Lehmann's bounds on four ¹A′ levels of LiHeH⁴⁺ (equilateral triangle, R = 0.8 bohr)

Two electrons move in the continuum around fixed nuclei: Li, He and H form an equilateral triangle of side R, where R = 0.8. In atomic units Ĥ = h₁ + h₂ + 1/r₁₂, with h = −∇²/2 − 3/r_Li − 2/r_He − 1/r_H. Energies omit the nuclear repulsion, 2/0.8 + 3/0.8 + 6/0.8 = 13.75. The point group is Cs, with Li at (0.35, 0, 0), He at (−0.40, 0.26, 0) and H at (−0.25, −0.52, 0). In the sector ¹A′ (totally symmetric), the levels are E₀ ≤ E₁ ≤ …, with each multiplet counted once. Enclose the lowest few together.

Energy bounds are rounded outwards (lower ones and ρ down, upper ones up), and certified gaps are rounded up. Heights above E₀ and their percentages come from the printed bounds.

The states of h below −0.85 are counted by the eigenvalues above 1 of its Birman–Schwinger kernel. Expanding that in 1950 Sturmians, with a bound on the rest, shows that eigenvalue number 31 is at most 0.942, so there are only 30: 20×a′ + 10×a″. Gaussian orbitals |i⟩ approximate those, and 6×a′ + 3×a″ more allow for correlation. Bounds on their residuals prove h ≥ Σ eᵢ|i⟩⟨i| − 0.85(1 − P), where P projects on all 39. These are the main ones used below, with their radius about the centre of charge, their mean inverse distance from each kind of centre (which shows where they sit) and their e:

orbital | √⟨r²⟩ | ⟨1/r_Li⟩ | ⟨1/r_He⟩ | ⟨1/r_H⟩ | e
1a′ | 0.582 | 2.80 | 1.63 | 1.41 | −8.564
2a′ | 0.854 | 1.66 | 2.02 | 1.18 | −5.151
3a′ | 1.05 | 1.14 | 1.12 | 1.56 | −4.036
4a′ | 1.6 | 0.95 | 0.76 | 0.71 | −2.992
5a′ | 2.0 | 0.70 | 0.76 | 0.67 | −2.153
6a′ | 1.7 | 0.75 | 0.77 | 0.74 | −2.135
7a′ | 2.0 | 0.67 | 0.68 | 0.62 | −2.021

Without repulsion a configuration has its bare energy, the sum of its e. A state with an electron outside P is only known to lie above −8.564 − 0.85 = −9.414, a ceiling on every bound from these orbitals. Bazley's projection restores part of the repulsion: by Cauchy–Schwarz, 1/r₁₂ is at least the operator that is (Q r₁₂ Q)⁻¹ on a set Q of configurations and 0 elsewhere, so that replacement lowers every level.

Alone in Q, a configuration is lifted by 1/⟨r₁₂⟩, which is less than its true ⟨1/r₁₂⟩, while the others stay at their bare energies. The lowest few are:

sector | configuration | bare | ⟨r₁₂⟩ | bare + 1/⟨r₁₂⟩ | ⟨1/r₁₂⟩
¹A′ | (1a′)² | −8.564 − 8.564 = −17.128 | 0.7209 | −15.74 | 1.85
¹A′ | 1a′ 2a′ | −8.564 − 5.151 = −13.715 | 0.8326 | −12.51 | 1.66
¹A′ | 1a′ 3a′ | −8.564 − 4.036 = −12.600 | 1.040 | −11.64 | 1.26
¹A′ | 1a′ 4a′ | −8.564 − 2.992 = −11.556 | 1.534 | −10.90 | 0.903
¹A′ | 1a′ 5a′ | −8.564 − 2.153 = −10.717 | 1.984 | −10.21 | 0.682
¹A′ | 1a′ 6a′ | −8.564 − 2.135 = −10.699 | 1.691 | −10.11 | 0.750
¹A′ | 1a′ 7a′ | −8.564 − 2.021 = −10.585 | 1.890 | −10.06 | 0.666

That projection supplies a ρ ≤ Eₙ. Take the lowest n Ritz functions ψ of K correlated Gaussians, with upper bounds λ and residuals r = (Ĥ − λ)ψ. If their matrix of (Ĥ − x)(Ĥ − ρ) has k negative eigenvalues, then at least k levels lie between x and ρ, so Eₙ₋ₖ > x. That is Lehmann's bound. Even with half its kinetic energy, h is certified to stay above −13.2. So with T the electrons' kinetic energy and any s > 0, Ĥ + c ≥ (T + s)/2 for c = 26.4 + s/2. Dividing the product by Ĥ + c gives a weighted bound, in which (ρ + c)μ takes the place of ‖r‖² when x is near λ, for a certified μ ≥ 2⟨r|(T + s)⁻¹|r⟩. For comparison, "one by one" estimates the gap from applying that to single functions from the top down, each taking as its ρ the better of the result for the level above and Bazley's bound on it.

¹A′ has 26·27/2 (a′⊗a′) + 13·14/2 (a″⊗a″) = 442 configurations. With Q made from the lowest orbitals:

orbitals | size of Q | E₀ ≥ | E₁ ≥ | E₂ ≥ | E₃ ≥ | E₄ ≥
1 | 1 | −15.741 | −13.715 | −12.600 | −11.556 | −10.717
2 | 3 | −15.699 | −12.600 | −12.482 | −11.556 | −10.717
3 | 6 | −15.689 | −12.479 | −11.634 | −11.556 | −10.717
4 | 7 | −15.683 | −12.479 | −11.634 | −11.556 | −10.717
6 | 16 | −15.645 | −12.444 | −11.631 | −10.865 | −10.699
9 | 31 | −15.643 | −12.427 | −11.623 | −10.862 | −10.486
13 | 55 | −15.638 | −12.425 | −11.590 | −10.860 | −10.184
30 | 265 | −15.621 | −12.409 | −11.577 | −10.828 | −10.166
34 | 331 | −15.613 | −12.376 | −11.555 | −10.826 | −10.154
39 | 442 | −15.504 | −12.276 | −11.496 | −10.765 | −10.119

Take n = 4, ρ = −10.119, s = 5 and c = 28.9. In brackets is each Ritz value's gap to its weighted lower bound, with both rounded outwards:

K | λ₀ | λ₁ | λ₂ | λ₃ | seconds
8 | −15.003 (6.455) | −11.757 (6.423) | −11.027 (6.207) | −10.447 (6.048) | 0.7
16 | −15.304 (0.991) | −12.039 (4.034) | −11.197 (3.716) | −10.640 (3.487) | 1.4
32 | −15.371 (0.217) | −12.125 (1.121) | −11.366 (1.514) | −10.705 (1.396) | 3.0
64 | −15.391 (0.048) | −12.156 (0.192) | −11.429 (0.345) | −10.721 (0.470) | 7.7
128 | −15.3953 (0.0093) | −12.164 (0.036) | −11.439 (0.068) | −10.727 (0.091) | 20
256 | −15.3962 (0.0014) | −12.1658 (0.0056) | −11.441 (0.012) | −10.729 (0.018) | 64

At K = 256, the certified gaps compare with the estimates from the matrix's diagonal alone:

level | ‖r‖²/(ρ − λ) | unweighted gap | μ(ρ + c)/(ρ − λ) | weighted gap | one by one
E₀ | 1.88/5.2772 ≈ 0.36 | 0.38 | 0.000384·18.781/5.2772 ≈ 0.0014 | 0.0014 | 0.0020
E₁ | 1.97/2.0468 ≈ 0.96 | 1.7 | 0.000599·18.781/2.0468 ≈ 0.0055 | 0.0056 | 0.015
E₂ | 1.98/1.322 ≈ 1.5 | 1.7 | 0.000766·18.781/1.322 ≈ 0.011 | 0.012 | 0.020
E₃ | 1.91/0.610 ≈ 3.1 | 2.3 | 0.000570·18.781/0.610 ≈ 0.018 | 0.018 | 0.018

level | leading configurations (uncertified) | best enclosure | height above E₀
E₀ | (1a′)² 98% | [−15.3976, −15.3962] | —
E₁ | 1a′ 2a′ 96% | [−12.1714, −12.1658] | [3.2248, 3.2318] (±0.11%)
E₂ | 1a′ 3a′ 96% | [−11.453, −11.441] | [3.9432, 3.9566] (±0.17%)
E₃ | 1a′ 4a′ 94% | [−10.747, −10.729] | [4.6492, 4.6686] (±0.21%)